One electron on the bare nuclei of C₆H₄O (SMILES C#Cc1ccco1)

The 11 nuclei of C₆H₄O are fixed by this idealized Z-matrix, in bohr and degrees:
C1
C2 C1 2.25
C3 C2 2.65 C1 180
C4 C3 2.6 C2 132
C5 C4 2.7 C3 106 C2 180
C6 C5 2.6 C4 106 C3 0
O7 C6 2.55 C5 110 C4 0
H8 C1 2 C2 180
H9 C4 2.05 C3 126 C2 0
H10 C5 2.05 C4 128 C3 180
H11 C6 2.05 C5 134 C4 180
One nonrelativistic electron in ℝ³ has H = −½Δ − Σ Zᵢ/rᵢ in atomic units. We enclose the deepest levels of this ion, C₆H₄O⁴⁷⁺.

Bounds are rounded outwards (lower ones down, upper ones up). Percentages come from the printed numbers.

Near a nucleus Z, the other 10 attract by Φ + U₁ + U₂ + …, where the multipole Uₗ has the angular mean square (Mₗrˡ)²/(2l+1), so M₁ is the field. Its 1s level should be near e = −Z²/2 − Φ. Distances are shown rounded, but all sums use them unrounded.
C1: Φ = 6/2.25 + 6/4.9 + 6/6.92 + 6/9.10 + 6/8.80 + 8/6.51 + 1/2 + 1/7.36 + 1/11.0 + 1/10.4 ≈ 8.152, so e ≈ −26.152. The fields, 1.2 from C2, 0.25 from H8, 0.25 from C3, 0.19 from O7 and 6 more, combine to M₁ = 1.66; M₂ = 0.762 and M₃ = 0.189.
C2: Φ = 6/2.25 + 6/2.65 + 6/4.80 + 6/6.86 + 6/6.62 + 8/4.46 + 1/4.25 + 1/5.59 + 1/8.81 + 1/8.33 ≈ 10.403, so e ≈ −28.403. The fields, 1.2 from C1, 0.85 from C3, 0.40 from O7, 0.26 from C4 and 6 more, combine to M₁ = 0.516; M₂ = 1.00 and M₃ = 0.099.
C3: Φ = 6/4.9 + 6/2.65 + 6/2.6 + 6/4.23 + 6/4.13 + 8/2.56 + 1/6.9 + 1/4.15 + 1/6.23 + 1/6.02 ≈ 12.508, so e ≈ −30.508. The fields, 1.2 from O7, 0.89 from C4, 0.85 from C2, 0.35 from C6 and 6 more, combine to M₁ = 0.890; M₂ = 0.717 and M₃ = 0.335.
C4: Φ = 6/6.92 + 6/4.80 + 6/2.6 + 6/2.7 + 6/4.23 + 8/4.22 + 1/8.85 + 1/2.05 + 1/4.28 + 1/6.27 ≈ 10.955, so e ≈ −28.955. The fields, 0.89 from C3, 0.82 from C5, 0.45 from O7, 0.33 from C6 and 6 more, combine to M₁ = 1.70; M₂ = 0.523 and M₃ = 0.228.
C5: Φ = 6/9.10 + 6/6.86 + 6/4.23 + 6/2.7 + 6/2.6 + 8/4.22 + 1/11.1 + 1/4.28 + 1/2.05 + 1/4.29 ≈ 10.423, so e ≈ −28.423. The fields, 0.89 from C6, 0.82 from C4, 0.45 from O7, 0.33 from C3 and 6 more, combine to M₁ = 1.76; M₂ = 0.507 and M₃ = 0.223.
C6: Φ = 6/8.80 + 6/6.62 + 6/4.13 + 6/4.23 + 6/2.6 + 8/2.55 + 1/10.8 + 1/6.23 + 1/4.15 + 1/2.05 ≈ 10.884, so e ≈ −28.884. The fields, 1.2 from O7, 0.89 from C5, 0.35 from C3, 0.33 from C4 and 6 more, combine to M₁ = 1.90; M₂ = 0.587 and M₃ = 0.292.
O7: Φ = 6/6.51 + 6/4.46 + 6/2.56 + 2×6/4.22 + 6/2.55 + 1/8.41 + 2×1/6.19 + 1/3.91 ≈ 10.508, so e ≈ −42.508. The fields, 0.92 from C6, 0.92 from C3, 0.34 from C5, 0.34 from C4 and 6 more, combine to M₁ = 1.82; M₂ = 0.527 and M₃ = 0.235.

Cutting space into disjoint balls and their exterior, with Neumann conditions, lowers every level. For a nucleus alone in a ball of radius d, the slopes of hydrogen's regular s and p solutions at Zd give floors, in units of Z²: O (d = 0.7) has its first two levels above −0.503×64 and −0.181×64; C (d = 0.9) has its first two levels above −0.504×36 and −0.183×36; H (d = 0.6) has no level under −2.557. In O7's ball the others attract by at most Σ Z/(distance − 0.7) ≈ 6/5.81 + 6/3.76 + 6/1.86 + 2×6/3.52 + 6/1.85 + 1/7.71 + 2×1/5.49 + 1/3.21, which rounds up to 13.4. The exterior's potential is harmonic, so it is lowest on some ball's surface. For each ball, here are that attraction, the floors under its first two levels, and the floor under the potential on its surface.
ball | others | first | second | surface
C1 | 11.2 | −29.4 | −17.8 | −17.9
C2 | 14.5 | −32.7 | −21.1 | −21.2
C3 | 17.9 | −36.1 | −24.5 | −24.6
C4 | 15.1 | −33.3 | −21.7 | −21.8
C5 | 14.4 | −32.6 | −21.0 | −21.1
C6 | 15.4 | −33.6 | −22.0 | −22.1
O7 | 13.4 | −45.6 | −25.0 | −24.9
H9 (the worst H) | 12.6 | −15.2 | – | −14.3
So at most 7 levels lie under ρ = −25, set by O7's second level, and the ground energy is at least −45.6, against −1152 for the united atom.

With that count, Temple's lower bound lies about σ²/(−25 − e) under the energy of a trial function with variance σ². A plain 1s has σ² ≈ M₁²/Z² + 9M₂²/2Z⁴ + 45M₃²/Z⁶. The factor 1 + Σ Uₗ(1/(lZ²) + r/((l+1)Z)), over l ≤ L, cancels those multipoles and gains about 9M₁²/4Z⁴ + 15M₂²/2Z⁶ + 525M₃²/8Z⁸.
C1: σ² ≈ 1.66²/36 + 0.762²/288 + 0.189²/1037 ≈ 0.079, and with every remainder bounded it is at most 0.080, costing 0.080/1.15 = 0.070. Polarizing gains 0.0048 + 9.3×10⁻⁵ + 1.4×10⁻⁶, and leaves σ² ≤ 0.0033, 0.00037, 0.00030 for L = 1, 2, 3.
C2: σ² ≈ 0.516²/36 + 1.00²/288 + 0.099²/1037 ≈ 0.011, and with every remainder bounded it is at most 0.012, costing 0.012/3.40 = 0.0035. Polarizing gains 0.00046 + 0.00016 + 3.8×10⁻⁷, and leaves σ² ≤ 0.0038, 4.2×10⁻⁵, 4.0×10⁻⁵ for L = 1, 2, 3.
C3: σ² ≈ 0.890²/36 + 0.717²/288 + 0.335²/1037 ≈ 0.024, and with every remainder bounded it is at most 0.025, costing 0.025/5.51 = 0.0045. Polarizing gains 0.0014 + 8.3×10⁻⁵ + 4.4×10⁻⁶, and leaves σ² ≤ 0.0022, 0.00017, 4.0×10⁻⁵ for L = 1, 2, 3.
C4: σ² ≈ 1.70²/36 + 0.523²/288 + 0.228²/1037 ≈ 0.081, and with every remainder bounded it is at most 0.082, costing 0.082/3.96 = 0.021. Polarizing gains 0.0050 + 4.4×10⁻⁵ + 2.0×10⁻⁶, and leaves σ² ≤ 0.0016, 0.00029, 0.00023 for L = 1, 2, 3.
C5: σ² ≈ 1.76²/36 + 0.507²/288 + 0.223²/1037 ≈ 0.087, and with every remainder bounded it is at most 0.088, costing 0.088/3.42 = 0.026. Polarizing gains 0.0054 + 4.1×10⁻⁵ + 1.9×10⁻⁶, and leaves σ² ≤ 0.0016, 0.00031, 0.00025 for L = 1, 2, 3.
C6: σ² ≈ 1.90²/36 + 0.587²/288 + 0.292²/1037 ≈ 0.10, and with every remainder bounded it is at most 0.11, costing 0.11/3.88 = 0.028. Polarizing gains 0.0063 + 5.5×10⁻⁵ + 3.3×10⁻⁶, and leaves σ² ≤ 0.0021, 0.00046, 0.00035 for L = 1, 2, 3.
O7: σ² ≈ 1.82²/64 + 0.527²/910 + 0.235²/5825 ≈ 0.052, and with every remainder bounded it is at most 0.053, costing 0.053/17.5 = 0.0030. Polarizing gains 0.0018 + 7.9×10⁻⁶ + 2.2×10⁻⁷, and leaves σ² ≤ 0.00037, 3.8×10⁻⁵, 2.6×10⁻⁵ for L = 1, 2, 3.

Lehmann's method treats the 7 functions together: if (H−λ)(H−ρ) is negative on the span of m of them, m levels lie between λ and ρ. Terms between sites are bounded by Cauchy–Schwarz. This and Ritz's upper bounds take 1.0 s of interval arithmetic. The table has each level's enclosure without polarization, its widths before rounding as L grows, and the best enclosure.
level | near | L=0 | widths at L=1, 2, 3 | best | width/Φ
1 | O7 | [−42.5107, −42.5076] | 2×10⁻⁵, 2×10⁻⁶, 1×10⁻⁶ | [−42.509511, −42.509509] | 2×10⁻⁵%
2 | C3 | [−30.5122, −30.5077] | 0.0004, 3×10⁻⁵, 8×10⁻⁶ | [−30.509216, −30.509207] | 7×10⁻⁵%
3 | C4 | [−28.976, −28.955] | 0.0004, 7×10⁻⁵, 5×10⁻⁵ | [−28.96033, −28.96027] | 0.0005%
4 | C6 | [−28.911, −28.884] | 0.0005, 0.0001, 9×10⁻⁵ | [−28.89064, −28.89054] | 0.0009%
5 | C5 | [−28.449, −28.423] | 0.0005, 9×10⁻⁵, 7×10⁻⁵ | [−28.42862, −28.42854] | 0.0008%
6 | C2 | [−28.4063, −28.4029] | 0.001, 1×10⁻⁵, 1×10⁻⁵ | [−28.40365, −28.40363] | 0.0002%
7 | C1 | [−26.222, −26.151] | 0.003, 0.0003, 0.0002 | [−26.1572, −26.1569] | 0.004%

The C levels spread over at least 4.35, from C3 up to C1. To more digits C6's e is in [−28.8842067, −28.8842066], so level 4 lies between 0.00633 and 0.00644 below it. The balls' −45.6 was 7.3% too low.